Weighted clusters for the spin-1 Heisenberg model on the line graph of the hyperhoneycomb lattice, J = (1, 0.3)

Spins 1 sit on the infinite line graph of the hyperhoneycomb lattice (a site on each of its bonds, with two sites joined if those bonds meet). Its 3D cell has six sites (A1 to A4, B1, B2), and B2(0,−1,0) is B2 shifted by (0,−1,0) cells. Each cell's twelve bonds form two symmetry classes:
class 1, J₁ = 1: A1–B1, A1–B2, A2–B1, A2–B2(0,−1,0), A3–B1, A3–B2(1,0,−1), A4–B1, A4–B2(0,0,−1) (making a connected net)
class 2, J₂ = 0.3: A1–A2, A1–A2(0,1,0), A3–A4, A3–A4(1,0,0) (making chains)
H = Σ J Sᵢ·Sⱼ counts each bond once, with ħ = 1. Bound the ground-state energy per site, e.

Bounds are rounded outwards (lower ones down, upper ones up). Gaps and percentages come from the printed numbers.

Let c₁, c₂ be the means of ⟨S·S⟩ over each class. Then e = (4/3)c₁ + 0.2 c₂. Adding angular momenta shows 4c₁ ≥ −5 on a four-arm star (B1, A1, A2, A3, A4) and 2c₁ + c₂ ≥ −3 on a triangle (A1, A2, B1). Multiplying by 7/30 and 0.2 and summing gives e ≥ −1.7667.

Any state bounds e from above. These repeat a unit along the given cell vectors, perhaps with commuting or disjoint gates on top, so that interval arithmetic can evaluate them on the infinite lattice.
optimized unit | repeated by | e ≤
six unentangled spins | (1,0,0) (0,1,0) (0,0,1) | −1.1333
six spins with 12 commuting gates exp(−iθSᶻSᶻ), one a bond, in local axes | (1,0,0) (0,1,0) (0,0,1) | −1.3861
two 9-site clusters | (1,2,0) (1,−1,0) (0,1,−1) | −1.3285
one 10-site and one 8-site cluster joined by five 3-site gates | (1,2,0) (1,1,−1) (1,−1,0) | −1.4273

For Anderson's cluster bound, spread one cell's total couplings, 8 for c₁ and 1.2 for c₂, over the matching terms in a cluster, to make an operator W. Averaged over its symmetry copies, ⟨W⟩ = 6e in the ground state, so e ≥ λ/6 for its lowest eigenvalue λ. The weights can be tuned, and other terms added with weights that cancel over equivalent places, since neither changes that average. These are six of 43 clusters tried with tuned weights, each the best trade-off of bound and simplicity in its size range, except V, picked as a weaker contrast:
I, B1 with three of its four neighbours: B1, A1, A3, A4
II, B1 with its four neighbours: B1, A1, A2, A3, A4
III, a triangle with four of its six neighbours: A1, A2, B1, A3, A4, A1(0,−1,0), A2(0,1,0)
IV, a class-1 bond with four of its five neighbours and two further sites: A1, B1, A2, A2(0,1,0), A1(0,−1,0), A3, A4, B1(0,1,0)
V, a class-2 bond with four of its five neighbours and two further sites: A1, A2, B2, B2(0,−1,0), A1(0,−1,0), A2(0,1,0), A1(0,1,0), A2(0,−1,0)
VI, a class-2 bond with four of its five neighbours and four further sites: A1, A2, B2, B2(0,−1,0), A1(0,−1,0), A2(0,1,0), A4(0,0,1), A3(−1,0,1), A4(0,−1,1), A3(−1,−1,1)

The table has certified lower bounds on e, with the number of free weights in brackets. The gap is from a row's best bound to the best trial state's energy, relative to that energy's magnitude, 1.4273.
cluster | sites | bonds by class | equal weights | tuned weights | added pair terms | added four-site terms | gap | seconds
I | 4 | 3+1 | −1.5778 | −1.5778 (1) | −1.5778 (2) | none free | 11% | <0.1
II | 5 | 4+2 | −1.4667 | none free | none free | none free | 2.8% | <0.1
III | 7 | 4+4 | −1.7035 | −1.4588 (3) | −1.4587 (6) | −1.4587 (8) | 2.2% | 0.3
IV | 8 | 5+4 | −1.8463 | −1.4588 (6) | −1.4536 (22) | −1.4536 (52) | 1.8% | 11
V | 8 | 4+5 | −2.0594 | −1.7500 (3) | −1.7387 (12) | −1.7375 (24) | 22% | 2
VI | 10 | 8+5 | −1.5580 | −1.4534 (4) | −1.4532 (10) | not run | 1.8% | 13
On VI, tuned weights close 80% of the gap from −1.5580 and added pair terms 0.15%. The 7 sites of III beat the 8 of V by 0.2788.

Number the sites of III from 1 to 7. Each row's terms share its weight evenly.
for | terms | equal weight | mean in a ground state of that W | tuned weight
c₁ | 1–3, 2–3 | 4 | −1.218 | 4.097
c₁ | 3–4, 3–5 | 4 | −1.264 | 3.903
c₂ | 1–2 | 0.3 | 0.938 | 1.033
c₂ | 1–7, 2–6 | 0.6 | −1.459 | −0.818
c₂ | 4–5 | 0.3 | 1.000 | 0.985
Equal weights let c₂ be −1.459 on 1–7 but 1.000 on the equivalent 4–5. Tuning gives these two terms the weights −0.41 and 0.99, and both means become 0.945 in a mixture of the tuned W's lowest states. For total Sᶻ = 2, 3, 4, 5, 6, W's lowest levels are −8.7528, −8.7528, −8.7528, −8.7524, −0.7614, and no other sector goes below the least of them. With these rounded weights, interval Cholesky factorization proves W ≥ −8.7528, so e ≥ −1.4588.

The best lower bound is the table's entry for VI with added pair terms, whose certificate isn't printed. So −1.4532 ≤ e ≤ −1.4273, which is 0.2940 to 0.3199 below the unentangled state's −1.1333. Diagonalizing 12 sites with periods (1,1,0) (1,0,−1) (1,−1,0) gives an uncertified −1.4505.
uncertified mean | optimum of cluster VI | best trial state | difference × coefficient in e
c₁ | −1.2282 | −1.2055 | 0.0303
c₂ | 0.9224 | 0.8999 | −0.0045
The last column adds up to 0.0258, which differs from cluster VI's gap of 0.0259 owing to rounding.

Retuning cluster III, without added terms, at other values of J₂ gives these bounds, beside its uncertified means:
J₂ | e ≥ | c₁ | c₂
−0.3 | −1.8407 | −1.24 | 0.96
−0.1 | −1.7126 | −1.24 | 0.96
0.1 | −1.5853 | −1.24 | 0.95
0.5 | −1.3334 | −0.98 | −0.07
0.7 | −1.4542 | −0.75 | −0.98
1.1 | −1.7256 | −0.70 | −1.08
Used as a trial state at another J₂, the original ground state has energy e + ((2/3)c₂)(J₂ − 0.3), which can't be below that row's bound. Since e ≤ −1.4273, J₂ = 0.5 gives c₂ ≥ (−1.3334 + 1.4273)/(2/15) ≥ 0.704.